A one-dimensional cluster A₂B with contact forces

The real line holds two bosons A of mass 2 and one particle B of mass 9. H = Σpᵢ²/2mᵢ + Σgᵢⱼδ(xᵢ − xⱼ) over three pairs (ħ = 1), where g(AA) = −4 and g(AB) = −1. Is A₂B stable, and where is the bottom E of its spectrum?

Decimal bounds, including those on the margin of stability, are rounded outwards (lower ones down, upper ones up). Percentages come from the printed bounds.

A pair of reduced mass μ has the cusp exp(−κ|x|), with κ = −μg: κ(AA) = 4 × 1 = 4 and κ(AB) = 1 × 18/11 = 18/11. So A₂ is bound at −½ × 4 × 4 = −8 and AB is bound at −½ × 18/11 × 1 = −9/11.

Hall–Post: the internal kinetic energy is the sum of the pairs' relative ones with weights (mᵢ + mⱼ)/13, and each weight divides that pair's energy. That gives E ≥ −8/(4/13) − 2 × (9/11)/(11/13) = −3380/121 ≥ −27.9339.

Barta: E is at least the least Hψ/ψ of any positive ψ. The product ψ of the three cusps cancels every δ, and decays in each gap at the rate a = Σκ of the pairs spanning it. With vᵢ = −∂ᵢ ln ψ/mᵢ, the two orderings up to reflection have
ordering | a | v | Hψ/ψ = −Σ½mv² | probability
AAB | 62/11, 36/11 | −31/11, 13/11, 4/11 | −961/121 − 169/121 − 72/121 = −1202/121 | 31/40
ABA | 62/11, 62/11 | −31/11, 0, 31/11 | −961/121 − 961/121 = −1922/121 | 9/40
The least value, in ABA, proves E ≥ −1922/121 ≥ −15.8843. The probabilities go as 1/Πa, halved for ABA with no separate mirror image, and averaging gives E ≤ −124/11 ≤ −11.2727.

The v need not be a gradient. Squaring ∂ᵢ + mᵢvᵢ proves E ≥ −max Σ½mv² whenever the separation speeds of two neighbours, before and after their exchange, add up to at least −2g: 8 for AA and 2 for AB. The optimum rounds to this, with v reversed and negated in mirror images.
ordering | v | Σ½mv²
AAB | −3.11, 0.89, 0.49 | 11.54465
ABA | −2.4, 0, 2.4 | 11.52
In AAB, for instance, AA has 2 × 4 = 8 and AB has −0.4 + 2.4 = 2 with ABA. Hence E ≥ −11.54465.

For an upper bound, let the rate in a gap depend freely on the two groups that it separates: a = 5.7 for A–AB and 4 for B–A₂.
ordering | probability | v | Σ½mv² | contacts Σga
AAB | 0.7403 | −2.85, 0.85, 4/9 | 9.734 | −22.8 − 4 = −26.8
ABA | 0.2597 | −2.85, 0, 2.85 | 16.25 | −5.7 − 5.7 = −11.4
The unrounded entries give E ≤ −11.3749, and sums of 3, 8 and 24 such functions, with identical particles told apart and then symmetrized, give −11.4036, −11.4513 and −11.4552 (0.42 s).

Against E ≤ −11.4552, relative gaps are 144% for Hall–Post, 39% for Barta and 0.71% for the unrounded v, whose bound is −11.5369 (5 ms). Uncertified, the optimum's multipliers (and the trial state) give probability 0.685 (0.714) to AAB and 0.315 (0.286) to ABA, while ⟨δ⟩ is 4.25 (4.24) for AA and 3.03 (2.98) for AB.

Thresholds are −8 for B + A₂ and −9/11 for A + AB. So A₂B is stable, by at least 3.4552 and at most 3.5369, against B + A₂.